Exactly solvable pieces for the SU(3) Heisenberg model on a bond-depleted body-centred cubic lattice, J = (1, 1)

SU(3) spins, each with three colours, sit on an infinite body-centred cubic lattice with 1/3 of its bonds removed. Its 3D cell has three sites (A1, A2, B), and B(1,1,0) is B shifted by (1,1,0) cells. Each cell's eight bonds form two symmetry classes:
class 1, J₁ = 1: A1–B, A1–B(1,1,0), A2–B(1,0,1), A2–B(0,1,1) (making sheets)
class 2, J₂ = 1: A1–A2, A1–A2(−1,0,0), A1–A2(0,−1,0), A1–A2(−1,−1,0) (making sheets)
H = Σ J Pᵢⱼ counts each bond once, and Pᵢⱼ swaps two sites' colours. Bound the ground-state energy per site, e.

Decimal bounds are rounded outwards (lower ones down, upper ones up). Gaps and percentages come from the printed numbers.

Let pₖ be the mean of ⟨P⟩ over class k. The classes have 4/3 and 4/3 bonds per site, so e = (4/3)p₁ + (4/3)p₂. An operator inequality on a small piece, averaged over its symmetry copies, constrains p₁ and p₂ in any state. Minimizing e under such constraints gives a lower bound. A piece's sites are numbered as listed. The sum C of all swaps within a set equals Σ (column − row) over the boxes of its Young diagram, which has at most three rows, and subsets' diagrams combine by the Littlewood–Richardson rule. Diagrams are given by row lengths, in the order of the C terms.

Single bonds allow −1 ≤ p₁, p₂ ≤ 1, so e ≥ −8/3, with the optimum p = (−1, −1).

Stars.
(a) On the four-arm star {B, A1, A1(−1,−1,0), A2(−1,0,−1), A2(0,−1,−1)}, P₁₂+P₁₃+P₁₄+P₁₅ = C(1…5) − C(2…5) has minimum −2, at [2,2,1] [2,2] (C = −2, 0) and [3,1,1] [3,1] (C = 0, 2), and next −1, at [4,1] [4] (C = 5, 6). Its four bonds of class 1 give 4p₁ ≥ −2, which the last optimum's −4 violates.
(b) On the six-arm star {A1, A2, B, A2(−1,0,0), A2(0,−1,0), A2(−1,−1,0), B(1,1,0)}, P₁₂+P₁₃+P₁₄+P₁₅+P₁₆+P₁₇ = C(1…7) − C(2…7) has minimum −2, at [3,3,1] [3,3] (C = 1, 3), [4,2,1] [4,2] (C = 3, 5) and [5,1,1] [5,1] (C = 7, 9), and next −1. Its bonds 1–3, 1–7 (class 1) and 1–2, 1–4, 1–5, 1–6 (class 2) give 2p₁ + 4p₂ ≥ −2, which the last optimum's −6 violates.
By (a) and (b), e = (1/6)(4p₁) + (1/3)(2p₁ + 4p₂) ≥ −1/3 − 2/3 = −1, now at p = (−1/2, −1/4).

Complete multipartite pieces.
(c) On the square {A1, B(0,0,1), A2(−1,0,0), A2(0,−1,0)} (opposite corners first), P₁₃+P₁₄+P₂₃+P₂₄ = C(1…4) − C(3,4) − C(1,2) has minimum −2, at [2,1,1] [2] [1,1] (C = −2, 1, −1) and [2,2] [2] [2] (C = 0, 1, 1), up to swapping like groups of sites, and next 0, for example at [2,1,1] [1,1] [1,1] (C = −2, −1, −1). Its bonds 2–3, 2–4 (class 1) and 1–3, 1–4 (class 2) give 2p₁ + 2p₂ ≥ −2, which the last optimum's −3/2 satisfies.
They gain nothing, as p = (−1/2, −1/4) still satisfies both inequalities kept for these pieces. The other is 4p₂ ≥ −2, from equal weights on the square {A1, A1(1,0,0), A2, A2(0,−1,0)} (opposite corners first).

Trial states give upper bounds.
A group of n sites, antisymmetrized in n colours, has P = −1 inside. Between groups of n and m sites with s colours in common, ⟨P⟩ = s/(nm).
Colour {A1, B(1,1,0)} with 1,2 and {A2} with 3, and repeat in every cell. Then p₁ = (−1 + 2 × 0 + 1/2)/4 = −1/8 and p₂ = 0, so e ≤ −1/6 < −0.1666.
Colour {A1, A2, B} with 1,2,3, and repeat in every cell. Then p₁ = (−1 + 3 × 1/3)/4 = 0 and p₂ = (−1 + 3 × 1/3)/4 = 0, so e ≤ 0.
Random colours have e = 8/9, and the first state gains 19/18 on that.

Each row keeps the pieces above it, except in the last column. Gaps run from the exact fractions above to the −1/6 of the first state, relative to that gain.
pieces added | inequalities kept for these pieces (the strongest for each left side) | e ≥ | gap | e ≥ from these and single bonds
single bonds | 4 | −2.6667 | 237% | −2.6667
stars | 6 | −1.0000 | 79% | −1.0000
complete multipartite pieces | 2 | −1.0000 | 79% | −1.3334
The last column also rests on:
  for complete multipartite pieces, e = (2/3)(2p₁ + 2p₂) ≥ −4/3
Of the inequalities kept in all rows together, four aren't printed above, as no bound in the table needs them.

So −1.0000 ≤ e ≤ −0.1666. The first state leaves slack 3/2 in (a) and 7/4 in (b). Multiplied by 1/6 and 1/3, that is 30% and 70% of the gap of 5/6. With e ≤ −1/6, single bonds and the lettered inequalities force −0.500 ≤ p₁ ≤ 0.750; −0.875 ≤ p₂ ≤ 0.375.

With unweighted pieces alone, the bound depends on the number of colours as follows:
colours | inequalities that decide | e ≥
2 | 4p₁ ≥ −1 (four-arm star); 2p₁ + 4p₂ ≥ −1 (six-arm star) | −1/2
3 | 4p₁ ≥ −2 (four-arm star); 2p₁ + 4p₂ ≥ −2 (six-arm star) | −1
4 | 4p₁ ≥ −3 (four-arm star); 2p₁ + 4p₂ ≥ −3 (six-arm star) | −3/2
5 | p₁ ≥ −1 (bond); 2p₁ + 4p₂ ≥ −4 (six-arm star) | −2
6 | p₁ ≥ −1 (bond); 2p₁ + 4p₂ ≥ −5 (six-arm star) | −7/3
8 | p₁ ≥ −1 (bond); p₂ ≥ −1 (bond) | −8/3